Weighted Anderson clusters for the spin-½ Heisenberg AB₃ chain

Each cell n ∈ ℤ has spins aₙ, bₙ, cₙ and dₙ of length ½ (ħ = 1), and

H = Σₙ [aₙ·bₙ + aₙ·cₙ + aₙ·dₙ + bₙ·aₙ₊₁ + cₙ·aₙ₊₁ + dₙ·aₙ₊₁].

Bound the ground-state energy per cell, e, by sharing each coupling among its copies in a finite cluster, equally and then optimally.

Gaps and percentage ranges come from the printed, rounded bounds, and the ranges are rounded outwards (lower ends down, upper ends up).

If the translates of K add up to H, then e is at least K's lowest level. All bounds are verified and rounded outwards. On the consecutive sites a₁, b₁, c₁, d₁, a₂ (written a₁…a₂), equal shares give

K = a₁·b₁ + a₁·c₁ + a₁·d₁ + b₁·a₂ + c₁·a₂ + d₁·a₂.

The sectors of K begin at −2.5 for total spin ½ (5 multiplets), −1 for 3/2 (4) and 1.5 for 5/2 (1). So e ≥ −2.5.

On a₁…c₂, equal shares give

K = (1/2) (a₁·b₁ + a₂·b₂ + a₁·c₁ + a₂·c₂) + a₁·d₁ + b₁·a₂ + c₁·a₂ + d₁·a₂.

The sectors of K begin at −2.118 for total spin ½ (14 multiplets), −2.2821 for 3/2 (14), −1.058 for 5/2 (6) and 1.5 for 7/2 (1). So e ≥ −2.283.

The lowest multiplet has ⟨a₁·b₁⟩ = −0.33 and ⟨a₂·b₂⟩ = −0.24; ⟨a₁·c₁⟩ = −0.33 and ⟨a₂·c₂⟩ = −0.24. To first order, moving part of a positive coupling to a copy with a higher mean raises the level. Optimizing and rounding gives

K = 0.3 a₁·b₁ + 0.7 a₂·b₂ + 0.3 a₁·c₁ + 0.7 a₂·c₂ + a₁·d₁ + b₁·a₂ + c₁·a₂ + d₁·a₂.

The sectors of K begin at −1.994 for total spin ½, −2.2683 for 3/2, −1.218 for 5/2 and 1.5 for 7/2. So e ≥ −2.269.

Matrix-product states of bond dimension χ give e ≤ −1.828 (χ = 2) and −1.967 (χ = 4 to 48). For 14 of the 31 clusters tried, picked by their results, the table has the lower bound with equal shares, that level's total spin, and the bound with optimized shares. A gap is the distance to −1.967 as a fraction of |e| ≈ 1.967.

cluster | spins | states | equal shares | total spin | gap | optimized | gap | time
a₁…a₂ | 5 | 32 | −2.5 | ½ | 27% | −2.5 | 27% | 0.02 s
a₁…b₂ | 6 | 64 | −2.396 | 1 | 22% | −2.391 | 22% | 0.02 s
b₁…d₂ | 7 | 128 | −2 | 5/2 | 1.7% | −2 | 1.7% | 0.02 s
a₁…d₂ | 8 | 256 | −2.136 | 2 | 8.6% | −2 | 1.7% | 0.05 s
a₁…a₃ | 9 | 512 | −2.202 | 3/2 | 12% | −2 | 1.7% | 0.2 s
b₁…b₃ | 9 | 512 | −2.102 | 5/2 | 6.9% | −2.000 | 1.7% | 0.1 s
c₁…c₃ | 9 | 512 | −2.155 | 5/2 | 9.6% | −2.154 | 9.5% | 0.1 s
d₁…d₃ | 9 | 512 | −2.102 | 5/2 | 6.9% | −2.000 | 1.7% | 0.1 s
b₁…c₃ | 10 | 1024 | −2.053 | 3 | 4.4% | −1.997 | 1.5% | 0.2 s
b₁…d₃ | 11 | 2048 | −1.985 | 7/2 | 0.92% | −1.984 | 0.86% | 0.2 s
a₁…d₃ | 12 | 4096 | −2.069 | 3 | 5.2% | −1.983 | 0.81% | 2 s
b₁…b₄ | 13 | 8192 | −2.045 | 7/2 | 4.0% | −1.983 | 0.81% | 5 s
c₁…d₄ | 14 | 16384 | −2.015 | 4 | 2.4% | −1.982 | 0.76% | 8 s
b₁…c₄ | 14 | 16384 | −2.015 | 4 | 2.4% | −1.982 | 0.76% | 6 s

So −1.982 ≤ e ≤ −1.967. The lower bound comes from the row b₁…c₄, whose shares are listed below. The cluster c₁…c₃, which cuts a₁·c₁, a₁·d₁, b₁·a₂ on the left and a₃·d₃, b₃·a₄, c₃·a₄ on the right, leaves an optimized gap of 0.187, which is 5.7 times the 0.033 of b₁…b₃, which cuts a₁·b₁, a₁·c₁, a₁·d₁ on the left and a₃·c₃, a₃·d₃, b₃·a₄ on the right.

On b₁…c₄, the rounded shares below, listed from left to right, prove e ≥ −1.982. At the optimum, some state of the lowest level gives all copies of a term one mean. The means are uncertified.

term | copies' means at equal shares | new shares | common mean at the optimum | trial state
aₙ·bₙ | −0.31, −0.31, −0.36 | 0.45, 0.53, 0.02 | −0.330 | −0.328
aₙ·cₙ | −0.31, −0.31, −0.36 | 0.45, 0.53, 0.02 | −0.330 | −0.328
aₙ·dₙ | −0.39, −0.40 | 0.46, 0.54 | −0.334 | −0.328
bₙ·aₙ₊₁ | −0.32, −0.31, −0.35 | 0.41, 0.55, 0.04 | −0.329 | −0.328
cₙ·aₙ₊₁ | −0.32, −0.31, −0.35 | 0.41, 0.55, 0.04 | −0.329 | −0.328
dₙ·aₙ₊₁ | −0.32, −0.29, −0.32 | 0.41, 0.55, 0.04 | −0.328 | −0.328

The classical energy is −1.5, so fluctuations deepen it by 31.1 to 32.2%. Linear spin-wave theory gives −1.9580, above [−1.982, −1.967].

With coupling J on dₙ·aₙ₊₁, the cluster a₁…c₂ has these rounded best shares. The upper bounds use χ ≤ 16.

J | equal-share bound | shares of aₙ·bₙ | aₙ·cₙ | e ≥ | e ≤
0.25 | −2.084 | 0.5, 0.5 | 0.5, 0.5 | −2.084 | −1.763
0.5 | −2.137 | 0.45, 0.55 | 0.45, 0.55 | −2.136 | −1.821
1.5 | −2.476 | 0.25, 0.75 | 0.25, 0.75 | −2.433 | −2.149
2 | −2.710 | 0, 1 | 0, 1 | −2.633 | −2.364